The first gap of a non-separable two-dimensional optical lattice, without searching the zone

An atom in the infinite continuum has H = −(∂x² + 1.5∂y²) + V, of period 2π in each coordinate, with

V = −C₁ − 1.5 C₂ + 0.4 C₃ + 0.6 C₄ + 0.6 C₅ − 0.5 C₆
C₁ = cos x
C₂ = cos y
C₃ = cos 2x
C₄ = cos x cos y
C₅ = cos 3x cos y
C₆ = cos 2x cos 2y

All quantities are dimensionless, and Eₙ(k) is the nth Bloch level. Bound Δ = min E₂(k) − max E₁(k).

Bounds are rounded outwards (lower ones down, upper ones up). Percentages and bounds on Δ come from the printed numbers.

First compare with separable potentials. For factors in [−1, 1], a product falls short of 1 by at most the sum of their shortfalls, and is at most the mean of their squares. Both bounds are exact at the origin:

−1 + cos x + cos y ≤ C₄ ≤ 1/2 + (1/4) cos 2x + (1/4) cos 2y
−1 + cos 3x + cos y ≤ C₅ ≤ 1/2 + (1/4) cos 6x + (1/4) cos 2y
−1 + cos 2x + cos 2y ≤ C₆ ≤ 1/2 + (1/4) cos 4x + (1/4) cos 4y
V ≥ V₋ = −1.45 − 0.4 cos x + 0.4 cos 2x + 0.6 cos 3x − 0.125 cos 4x − 0.3 cos y − 0.125 cos 4y
V ≤ V₊ = 1.1 − cos x + 0.05 cos 2x + 0.15 cos 6x − 1.5 cos y − 0.2 cos 2y

Their bands are sums of one-dimensional bands, whose edges are periodic or antiperiodic levels. Leaving out the constants:

axis | V₋: band 1 starts above | V₋: band 2 starts above | V₊: band 1 ends below
x | −0.109 | 0.333 | −0.338
y | −0.030 | 0.516 | −0.565

So E₁ ≤ 1.1 − 0.338 − 0.565 = 0.197 and, exciting along x, E₂ ≥ −1.45 + 0.333 − 0.03 = −1.147. These bounds overlap, so they don't decide whether there is a gap.

Next put walls at x, y = ±π. Every Bloch state is allowed by free (Neumann) walls, and every state within hard (Dirichlet) walls obeys any Bloch condition. So at all k, E₂ is at least the second free level N₂, and E₁ at most the first hard level D₁. The box's states separate by parity. Term by term V ≥ −(1×1 + 1.5×1 + 0.4×1 + 0.6×1 + 0.6×1 + 0.5×1) = −4.6, and subdividing the cell proves V ≥ v = −2.28.

The factor cosⁿ(x/2) vanishes on the walls, and has ⟨−∂x²⟩ = n²/(8n − 4) and ⟨cos hx⟩ = n!²/[(n − h)!(n + h)!]. The product with n = 1 and 2 has kinetic energy 1/4 + 1/2, and ⟨C₁⟩ = 1/2, ⟨C₂⟩ = 2/3, ⟨C₃⟩ = 0, ⟨C₄⟩ = 1/3, ⟨C₅⟩ = 0 and ⟨C₆⟩ = 0. So D₁ ≤ −0.550.

N₂ is the least of the second all-even free level and the other parities' lowest ones. To see how one is bounded, take the lowest that is odd only in x.

function | kinetic energy t | mean square
f₁ = sin(x/2) | 0.25 | 1/2
f₂ = sin(x/2) cos y | 1.75 | 1/4
f₃ = sin(3x/2) | 2.25 | 1/2
f₄ = sin(3x/2) cos y | 3.75 | 1/4
f₅ = sin(5x/2) | 6.25 | 1/2
f₆ = sin(x/2) cos 2y | 6.25 | 1/4
f₇ = sin(5x/2) cos y | 7.75 | 1/4
f₈ = sin(3x/2) cos 2y | 8.25 | 1/4
f₉ = sin(7x/2) | 12.25 | 1/2
f₁₀ = sin(5x/2) cos 2y | 12.25 | 1/4
f₁₁ = sin(7x/2) cos y | 13.75 | 1/4
f₁₂ = sin(3x/2) cos 3y | 15.75 | 1/4
f₁₃ = sin(7x/2) cos 2y | 18.25 | 1/4
f₁₄ = sin(5x/2) cos 3y | 19.75 | 1/4

C₁f₁ = −(1/2) f₁ + (1/2) f₃
C₂f₁ = f₂
C₃f₁ = −(1/2) f₃ + (1/2) f₅
C₄f₁ = −(1/2) f₂ + (1/2) f₄
C₅f₁ = −(1/2) f₇ + (1/2) f₁₁
C₆f₁ = −(1/2) f₈ + (1/2) f₁₀
Vf₁ = 0.5 f₁ − 1.8 f₂ − 0.7 f₃ + 0.3 f₄ + 0.2 f₅ − 0.3 f₇ + 0.25 f₈ − 0.25 f₁₀ + 0.3 f₁₁
C₁f₂ = −(1/2) f₂ + (1/2) f₄
C₂f₂ = (1/2) f₁ + (1/2) f₆
C₃f₂ = −(1/2) f₄ + (1/2) f₇
C₄f₂ = −(1/4) f₁ + (1/4) f₃ − (1/4) f₆ + (1/4) f₈
C₅f₂ = −(1/4) f₅ + (1/4) f₉ − (1/4) f₁₀ + (1/4) f₁₃
C₆f₂ = −(1/4) f₄ + (1/4) f₇ − (1/4) f₁₂ + (1/4) f₁₄
Vf₂ = −0.9 f₁ + 0.5 f₂ + 0.15 f₃ − 0.575 f₄ − 0.15 f₅ − 0.9 f₆ + 0.075 f₇ + 0.15 f₈ + 0.15 f₉ − 0.15 f₁₀ + 0.125 f₁₂ + 0.15 f₁₃ − 0.125 f₁₄

Orthogonal to f₁ and f₂, H ≥ t + v ≥ 2.25 − 2.28 = −0.03. So E = −0.58 is a lower bound if the Schur complement of H − E on f₁ and f₂ is nonnegative. Each other function lowers that by at most the product of its couplings over t + v − E, which leaves 1/2 × [[a, b], [b, c]], with
a = 1.33 − 0.49/0.55 − 0.045/2.05 − 0.04/4.55 − 0.045/6.05 − 0.03125/6.55 − 0.03125/10.55 − 0.045/12.05 ≥ 0.389
c = 1.415 − 0.0225/0.55 − 0.1653125/2.05 − 0.4275/4.55 − 0.0028125/6.05 − 0.01125/6.55 − 0.03375/10.55 − 0.0078125/14.05 − 0.01125/16.55 − 0.0078125/18.05 ≥ 1.192
|b| = |−0.9 + 0.105/0.55 + 0.08625/2.05 + 0.03/4.55 + 0.01125/6.05 − 0.01875/6.55 − 0.01875/10.55| ≤ 0.664
As a > 0 and ac ≥ b², this level is at least −0.58. That is above the −1.147 from V₋.

In large bases of sines and cosines, Ritz's method and a Schur complement, with V ≥ −2.28 on the omitted functions, give:

walls | first function | its energy | lowest level | second level
free | 1 | 0 | [−0.753, −0.752] | [0.675, 0.676]
free | sin(y/2) | 1.125 | [0.474, 0.475] | –
free | sin(x/2) | 0.75 | [−0.15991, −0.15990] | –
free | sin(x/2) sin(y/2) | 2.025 | [1.321, 1.322] | –
hard | cos(x/2) cos(y/2) | −0.475 | [−0.60590, −0.60589] | –

So N₂ ≥ −0.15991, from the sin(x/2) level, D₁ ≤ −0.60589, and Δ ≥ 0.44598. Conversely, E₂ ≤ −0.15990 at k = (1/2, 0) and E₁ ≥ −0.60590 at (1/2, 1/2), so Δ ≤ 0.44600. Reflected in the walls, a box's states are Bloch states, and here the walls lose nothing within the precision. Smaller bases, with at least one function for each level, fall short of that upper bound on Δ as follows.

kinetic energy up to | free functions | N₂ ≥ | D₁ ≤ | Δ ≥ | relative shortfall | time
1 | 5 | −1.44 | −0.47 | −0.97 | 317% | 28 ms
2.5 | 10 | −0.26 | −0.47 | 0.21 | 53% | 49 ms
5 | 17 | −0.176 | −0.580 | 0.404 | 9.4% | 22 ms
10 | 33 | −0.1611 | −0.5997 | 0.4386 | 1.7% | 23 ms
20 | 60 | −0.15992 | −0.60580 | 0.44588 | 0.027% | 24 ms
40 | 117 | −0.15991 | −0.60589 | 0.44598 | 0.0045% | 35 ms

Moving one pair of walls to 0 and 2π gives N₂ ≥ −0.679 and D₁ ≤ −0.117 for x; N₂ ≥ −0.686 and D₁ ≤ 0.508 for y. Each of these fails to separate the bands.